Weighted cluster bounds for the Hubbard model on the diamond chain at n = 1

Spin-½ electrons move on an infinite one-dimensional lattice with sites A, B and C in each cell. Each cell's bonds, with the far end's cell offset in brackets, are A–B, A–C, B–A(1), C–A(1). Coordination numbers are 4 for A, and 2 for B and C.

  H = −Σ_bonds t T_ij + Σ_sites (U/2) q_i²,

with T_ij = Σ_σ (c†_iσ c_jσ + h.c.) and q_i = n_i − 1. Here t = 1 and U = 3. There is n = 1 electron per site, and e is the ground-state energy per site. How well do clusters of 2 to 8 sites, and stars, bound e from below?

Bounds are rounded outwards (lower ones down, upper ones up), and levels are rounded down unless marked “about”. Unless stated otherwise, gaps and percentages come from the printed numbers.

Single bonds. Sharing each site's terms equally among its bonds writes H as a sum of two-site operators h.
  4 per cell (1 = A, 2 = B): h = −T_12 + 0.375 q_1² + 0.75 q_2². Its covalent and even ionic singlets form [[0, −2], [−2, 1.125]]. With N = 0 to 4 electrons the lowest levels are 1.125, 0.5625 − 0.0625√265 ≥ −0.4550, 0.5625 − 0.0625√1105 ≥ −1.5151, 0.5625 − 0.0625√265 ≥ −0.4550 and 1.125.
The minima add, so e ≥ 4 × (−1.5151)/3 ≥ −2.0202.

Stars. Give each site its own terms and half of each of its bonds. Its neighbours then enter through a single orbital 2, with hopping ½√(Σt²).
  A: Σt² = 4 × 1², so h = −T_12 + 1.5 q_1², with lowest levels 1.5, −0.5, 0.75 − 0.25√73 ≥ −1.3861, −0.5 and 1.5 for N = 0 to 4.
  B and C: Σt² = 2 × 1², so h = −√0.5 T_12 + 1.5 q_1², with lowest levels 1.5, 0.75 − 0.25√17 ≥ −0.2808, 0.75 − 0.25√41 ≥ −0.8508, 0.75 − 0.25√17 ≥ −0.2808 and 1.5 for N = 0 to 4.
So e ≥ [−1.3861 + 2 × (−0.8508)]/3 ≥ −1.0293.

Upper bounds come from trial states. Uncorrelated sites, filled at random so as to minimize just the on-site terms, have energy 0. A Hartree–Fock state (local spins up to 0.38, a net spin of 0.17 per site) gives e ≤ −0.6775. Matrix-product states of bond dimension 16, 40 and 100 give e ≤ −0.7185, −0.7200 and −0.7202, the last with Sᶻ = 1/2 per cell. A gap is the distance from a lower bound to −0.7202, relative to the energy 0.7202 gained over the uncorrelated sites.

Anderson's clusters. Averaging a ground state over the lattice's symmetries keeps its energy and gives equivalent terms equal means. The equivalent sites are B ~ C. So if a cluster operator h has the same total coefficient, for each type of term, as one cell of H, then 3e = ⟨h⟩, which is at least the lowest level λ of h over all sectors of particle number and Sᶻ. Particle–hole symmetry makes a chemical potential unnecessary. A cluster's means refer to the lowest state of h, or to a mixture if there are several. The table gives the lower bound on e when each total is shared equally, and when the shares are optimized. Sites are named by position, so B1 is site B of cell 1.
row | sites | shape | bonds | largest sector | equal weights | optimized | gap | seconds
(a) | A0 B0 C0 | path | 2 | 9 | −1.3514 | −1.3514 | 88% | <0.1
(b) | A0 B0 A1 | path | 2 | 9 | −1.2983 | −1.2983 | 80% | <0.1
(c) | A0 B0 C0 A1 | 4-ring | 4 | 36 | −0.9062 | −0.9062 | 26% | <0.1
(d) | A0 B0 C0 A1 B1 | 4-ring, one dangling site | 5 | 100 | −0.9605 | −0.8664 | 20% | 0.1
(e) | A0 B0 C0 A1 B1 C1 | 4-ring, two dangling sites | 6 | 400 | −0.9076 | −0.8285 | 15% | 0.2
(f) | A0 B0 C0 A1 B1 C1 A2 | two 4-rings | 8 | 1225 | −0.8292 | −0.7696 | 6.9% | 0.6
(g) | A0 B0 C0 A1 B1 C1 A2 B2 | two 4-rings, one dangling site | 9 | 4900 | −0.8491 | −0.7691 | 6.8% | 6
With equal weights (d), (e) and (g) each lose to some smaller cluster. Optimized, (e) with 6 sites beats every equal-weight row.

Number the sites as listed, from 1. Row (d) has bonds 12 13 24 34 45. Its optimized weights round to
  h = −1.72(T_12 + T_13)/2 − 2.06(T_24 + T_34)/2 − 0.22 T_45 + 0.42 q_1² + 1.08 q_4² + 3.04(q_2² + q_3²)/2 − 0.04 q_5².
With 0, 1, 2, … electrons the lowest levels are about 4.50, 1.38, −1.27, −2.11, −2.595, −2.599, −2.595, −2.11, −1.27, 1.38, 4.50. The proved minimum gives e ≥ −2.5992/3 = −0.8664.

Row (e) has bonds 12 13 24 34 45 46. Its optimized weights round to
  h = −1.24(T_12 + T_13)/2 − 2.01(T_24 + T_34)/2 − 0.75(T_45 + T_46)/2 + 0.21 q_1² + 1.29 q_4² + 2.75(q_2² + q_3²)/2 + 0.25(q_5² + q_6²)/2.
The levels are about 4.50, 1.55, −0.86, −1.69, −2.11, −2.41, −2.485, −2.41, −2.11, −1.69, −0.86, 1.55, 4.50. The proved minimum gives e ≥ −2.4853/3 ≥ −0.8285.

Row (g) has bonds 12 13 24 34 45 46 57 67 78. In its certificate, h is the sum over rows of the coefficient times the average of the operators.
operators | equal share | mean at equal shares (uncertified) | optimized coefficient, rounded
T_ij, total −4:
  T_12, T_13 | 2/9 | 1.07 | −0.58
  T_24, T_34 | 2/9 | 0.68 | −1.38
  T_45, T_46 | 2/9 | 0.95 | −1.4
  T_57, T_67 | 2/9 | 0.73 | −0.62
  T_78 | 1/9 | 1.42 | −0.02
q_i² on A, total 1.5:
  q_1² | 1/3 | 0.28 | −0.04
  q_4² | 1/3 | 0.35 | 1.53
  q_7² | 1/3 | 0.33 | 0.01
q_i² on B and C, total 3:
  q_2², q_3² | 2/5 | 0.22 | 1.47
  q_5², q_6² | 2/5 | 0.21 | 1.53
  q_8² | 1/5 | 0.23 | 0
The levels are about 4.50, 1.89, 0.01, −0.83, −1.61, −1.99, −2.275, −2.303, −2.308, −2.303, −2.275, −1.99, −1.61, −0.83, 0.01, 1.89, 4.50. The proved minimum gives e ≥ −2.3076/3 = −0.7692. A separate certificate, not shown, has less rounded coefficients, and its own minimum over all particle numbers gives −0.7691. Equal weights let ⟨T_78⟩ exceed ⟨T_24⟩ by 0.74, and the optimum brings both to about 0.85. Site 8 ends up nearly unused.

Reweighting (g) gains 0.0800, or 62% of its gap at equal weights. By the unrounded bounds of separate runs, reweighting only T_ij gives 39% of that gain and only q_i² gives 3%.

The gap 0.0489 of (g) splits among the terms of H by the difference of their uncertified means:
term | coefficient per site | mean in the bound | in the best trial state | part of the gap
T_ij | −4/3 | 0.851 | 0.802 | 0.065
q_i² on A | 0.5 | 0.313 | 0.316 | 0.002
q_i² on B and C | 1 | 0.209 | 0.191 | −0.018

Result: −0.7691 ≤ e ≤ −0.7202, a gap of 6.8%. The lower bound comes from the separate certificate for row (g). The best mean-field energy found, −0.6775, is too high by 0.0427 to 0.0916.